One qubit and two modes with rotating-wave and anisotropic coupling

With Pauli matrices X, Y, Z and untruncated oscillators a and b, in units of a's quantum,
H = 0.5Z + a†a + 2b†b + [(0.6X − 0.6iY)a† + h.c.] + [(0.8X + 0.4iY)b† + h.c.].
Bound the ground energy E from below, by sums of squares and by constraints on the ground state's moments.

Bounds are rounded outwards (lower ones down, upper ones up). Gaps and percentages come from the printed numbers, unless stated otherwise.

H is real and commutes with Z(−1)^(a†a + b†b). A Ritz state with up to 8 quanta gives E ≤ −0.99495485, which is S ≈ 0.495 below the uncoupled level at −0.500. Dropping the squares A†A with A = 0.6X − 0.6iY + a and 2A†A with A = 0.4X + 0.2iY + b leaves −1.12 + 0.1Z, so E ≥ −1.2200, a gap of 0.45 S.

Any other squares A†A may be dropped too, if what remains acts on the qubit alone. Letting A combine a, a†, b, b† and qubit operators of the same symmetry gives −1.1276, closing 41% of that gap. Further terms in A, the best pair first:
Zb and Zb†: −1.0050, 96% closed (in their place, the pair with Za would reach about −1.0184).
Za and Za†: −0.9987, 98% closed.

Pruned and rounded, such a certificate is H = R + Σ Qᵢⱼvᵢ†vⱼ, with Q positive semidefinite and given by its lower triangle:
v = (X, iY, a, a†, b, b†, Zb, Zb†),
Q = [0.452; −0.267, 0.466; 0.601, −0.541, 0.958; −0.001, 0.059, 0, 0.042; 0.173, 0.059, 0.001, −0.078, 0.549; 0.05, −0.045, 0.078, −0.001, 0.003, 0.007; 0.169, 0.463, 0.001, 0.203, 0.017, −0.003, 1.4; −0.127, 0.114, −0.203, −0.001, 0.003, −0.017, −0.003, 0.044].
Expanding reproduces H's terms with oscillators, for example:
Xa: 0.601 − 0.001 = 0.6
iYa: 0.541 + 0.059 = 0.6
Xb: 0.173 + 0.05 + 0.463 + 0.114 = 0.8
iYb: −0.169 − 0.127 − 0.059 − 0.045 = −0.4
a†a: 0.958 + 0.042 = 1
b†b: 0.549 + 0.007 + 1.4 + 0.044 = 2
ab: 0.078 − 0.078 = 0
b†a: 0.001 − 0.001 = 0
b²: 0.003 − 0.003 = 0
Zab: −0.203 + 0.203 = 0
What remains is R = −1.011, so E ≥ −1.011. This short version closes 93% of the first gap.

Allowing every A that is linear in the oscillators is the same as minimizing ⟨H⟩ over moments of degree 2 with all ⟨A†A⟩ ≥ 0, and gives −0.9987. An eigenstate also has ⟨[H, O]⟩ = 0, which that optimum violates. Of the most violated cases, these four gain most, with shares from unrounded bounds:
[H, Xb] = −0.8 + 0.4Z − 2Xb + iYb + 1.2(Zab − Za†b) − 0.8(Zb² − Zb†b) has the mean 0.029. Imposed alone, it closes 4.8% of what is left.
[H, Xa] = −0.6 − 0.6Z − Xa + iYa + 1.2(Za² − Za†a) − 0.8(Zab − Zb†a) has the mean 0.021. Imposed alone, it closes 3.6% of what is left.
[H, iYa] = −0.6 − 0.6Z + Xa − iYa − 1.2(Za² + Za†a) − 1.6(Zab + Zb†a) has the mean 0.025. Imposed alone, it closes 3.0% of what is left.
[H, iYb] = 0.4 − 0.8Z + Xb − 2iYb − 1.2(Zab + Za†b) − 1.6(Zb² + Zb†b) has the mean −0.0027. Imposed alone, it closes under 1% of what is left.
A ground state has ⟨O†[H, O]⟩ ≥ 0 as well, since O cannot lower its energy. The cases that limit the fourth moments are
O = a²: ⟨1.2Xa†²a − 1.2iYa†²a + 2a†²a²⟩ ≤ 0.
O = ab: ⟨0.8Xa†b†a + 0.4iYa†b†a + 0.6Xa†b†b − 0.6iYa†b†b + 3a†b†ab⟩ ≤ 0.
O = b²: ⟨1.6Xb†²b + 0.8iYb†²b + 4b†²b²⟩ ≤ 0.

In the table O runs over the products whose commutator fits the degree, and ⟨Oᵢ†[H, Oⱼ]⟩ is a positive matrix.
constraints | moments | lower bound | gap/S | time
degree 2: squares | 17 | −0.9987 | 0.0076 | 9 ms
and [H, O] | 17 | −0.9973 | 0.0047 | 10 ms
and O†[H, O] | 17 | −0.9973 | 0.0047 | 20 ms
degree 4: squares alone | 75 | −0.9987 | 0.0076 | 30 ms
and O†[H, O] for O = a², ab, b² | 75 | −0.994992 | 7.5e-5 | 30 ms
and [H, O] | 75 | −0.994976 | 4.3e-5 | 30 ms
and O†[H, O] | 75 | −0.99495500 | 3.0e-7 | 60 ms
Squares of degree 4 alone gain nothing, as their quartic terms cannot cancel. The solver's residuals are bounded with the ground state's ‖aᵏψ‖ ≤ 1.2ᵏ and ‖bᵏψ‖ ≤ 0.6ᵏ, which follow from taking those powers for O. Maximizing ⟨H⟩ under the last row's constraints gives E ≤ −0.99461 with no trial state.

With ⟨H⟩ held below the Ritz bound, the sixth row encloses these moments of the equal mixture of ground states:
moment | first row's optimum (uncertified) | proved
⟨Z⟩ | −0.637 | [−0.7086, −0.7079]
⟨Xa⟩ | −0.171 | [−0.1189, −0.1183]
⟨iYa⟩ | −0.058 | [−0.0086, −0.0080]
⟨Xb⟩ | −0.389 | [−0.3910, −0.3908]
⟨iYb⟩ | 0.295 | [0.3136, 0.3140]
⟨a²⟩ | 0.068 | [0.0660, 0.0664]
⟨a†a⟩ | 0.099 | [0.0343, 0.0348]
⟨b†b⟩ | 0.177 | [0.1765, 0.1767]